Gap of an XYZ ferromagnet at its factorizing field on the cubic lattice with a site on every edge

Spins ½ sit on the cubic lattice with a site on every edge (each corner site has 6 neighbours; each edge site has 2 neighbours). H sums a term h over the bonds: P + 2Q, where P projects on |↑↑⟩ − 2|↓↓⟩ and Q on the singlet. Bound the least nonzero level Δ in the limit of large tori.

All bounds are rounded outwards (lower ones down, upper ones up). The percentage width comes from the printed bounds.

In Pauli matrices, h = 3/4 − (7/10)XX′ − (3/10)YY′ − (1/4)ZZ′ − (3/20)(Z + Z′). The two uniform products of |↑⟩ ± (√2/2)|↓⟩ have zero energy, and overlap by 1/3 per site.

Upper bounds. Call one ground state's spin 0 and the orthogonal spin 1. Then h gives 01 the energy 7/5 and 11 the energy 1/5, with amplitude −3/5 for 01 ↔ 10 and −√2/5 for 01 ↔ 11. Waves of a few flips become orthogonal to both ground states on large tori. One flip spread evenly over all sites costs 3 × 4/5 = 12/5. The normalized uniform waves of one flip on corner sites, one flip on edge sites and two on bonds have the matrix [[42/5,−6√3/5,−2√3/5], [−6√3/5,14/5,−2/5], [−2√3/5,−2/5,43/5]], whose lowest level gives Δ ≤ 2.06. The best one-flip Bloch wave found gives Δ ≤ 2.12. Bloch waves of all configurations within 1, 2 moves of one flip (10, 46 per cell, 0.05 s) give 2.06, 2.05, and 98.3% of the best one's weight is on single flips. Allowing up to 4 moves gains nothing in the first 3 digits.

Lower bounds come from H² ≥ γH. In H², products of disjoint bonds are ≥ 0, and adjacent ones obey {h,h′} ≥ −c(h + h′), with c set by the worse parity sector of three spins:
on ↓↑↑, ↑↓↑, ↑↑↓, ↓↓↓: h + h′ = [[6,−5,0,−2], [−5,10,−5,0], [0,−5,6,−2], [−2,0,−2,8]]/5, {h,h′} = [[10,−30,29,−18], [−30,50,−30,20], [29,−30,10,−18], [−18,20,−18,32]]/25, c = 19/30
Also h ≤ h² ≤ 2h. So each bond is left with γ = 1 − 6 × 19/30 ≈ −2.8, which proves nothing.

Knabe's argument squares the star of bonds at each site, which counts each adjacent pair once and each h² twice. The star of 6 at corner sites has gap ≥ 1.02 and the star of 2 at edge sites has gap (21 − √161)/10 ≥ 0.831. Then each bond is left with γ = 1.02 + 0.831 − 2 ≈ −0.15, which proves nothing.
The octagons of bonds have gap ≥ 1.166. Square each instead, with weight 1/4 so that no product is overcounted, correct the count of h², and pay c for the adjacent pairs left over. Then each bond is left with γ = 1 × 1.166 − 4 × 19/30 ≈ −1.4, which proves nothing.

A semidefinite program instead splits H² − γH, sharing out its nearby products and each P and Q among clusters so that every cluster's operator is ≥ 0:
clusters added | shapes so far | unknown weights | Δ ≥ | seconds
three connected sites | 2 | 4 | fails (≈ −2.0) | 0.01
a site with its neighbours and all their mutual bonds | 3 | 7 | 0.661 | 0.1
loops of 8 sites | 4 | 15 | 1.34 | 0.6
all connected sets of 4 | 6 | 27 | 1.34 | 0.6
all connected sets of 5 | 12 | 72 | 1.67 | 0.9
Without the products of disjoint bonds, the last row would give 0.667.

So 1.67 ≤ Δ ≤ 2.05, a width of 19% of the upper bound.